A Delsarte–Yudin test of 14 mutually unbiased bases in dimension 13 as a ground state of exp(−4r²) on ℂP¹²

N = 182 pure states of a system with 13 levels act as classical particles. Unit vectors x and y have the distance r = √(1 − |⟨x,y⟩|²). The energy E sums exp(−4r²) over all 16471 pairs, and E₀ is its minimum. The candidate is all 14 mutually unbiased bases that are known to exist here.

Bounds are rounded outwards (lower ones down, upper ones up).

A vector is orthogonal to the 12 others of its basis, and has squared overlap 1/13 with the 169 in other bases.

With t = |⟨x,y⟩|², a pair has f(t) = exp(4t − 4). The zonal polynomials of ℂP¹² are P₁ = (13t − 1)/12, P₂ = (105t² − 28t + 1)/78, P₃ = (680t³ − 360t² + 45t − 1)/364, … Decimals are calculated from unrounded values, and then rounded.
t | partners n | f | P₁ | P₂ | P₃
0 | 12 | 0.018315639 | −1/12 | 1/78 | −1/364
1/13 | 169 | 0.024914441 | 0 | −15/2197 | 352/199927
So E/N = ½ Σ n f = 2.2151641. The candidate's structure factors S_k = 1 + Σ n P_k are S₁ = 0, S₂ = 0, S₃ = 1496/1183, so it's a 2-design. Any configuration's S_k are sums of squares, and for h = Σ c_k P_k,
2E/N = 182c₀ − h(1) + Σ n (f − h) + Σ_(k≥1) c_k S_k.
A bound needs h ≤ f and c₁, c₂, … ≥ 0.

Equality needs h to touch f at each of the candidate's values of t, tangentially except at 0. That takes degree 2, which the design's strength covers. The divided differences of f at 0, 1/13, 1/13 are
order 0: 0.018315639, 0.024914441, 0.024914441
order 1: 0.085784425, 0.099657763
order 2: 0.1803534
Newton's products expand as
t = 1/13 + (12/13) P₁
t(t − 1/13) = 6/1183 + (148/845) P₁ + (26/35) P₂
So h = 0.025829166 + 0.11077415 P₁ + 0.13397681 P₂. The slack f − h = t(t − 1/13)² f⁽³⁾(ξ)/6 is nonnegative, like every derivative of f.

Hence E₀/N ≥ (182c₀ − h(1))/2 ≈ (182 × 0.025829166 − 0.27058013)/2. Both slack sums vanish exactly on the candidate, so it is a ground state, and 2.215164 ≤ E₀/N ≤ 2.215165. Newton's products have no negative coefficient on P₁, P₂, …, so the proof works for every f with nonnegative derivatives: the candidate is universally optimal in Cohn and Kumar's sense.

Lower degrees give 2.2092 (degree 1, contacts at 0.072).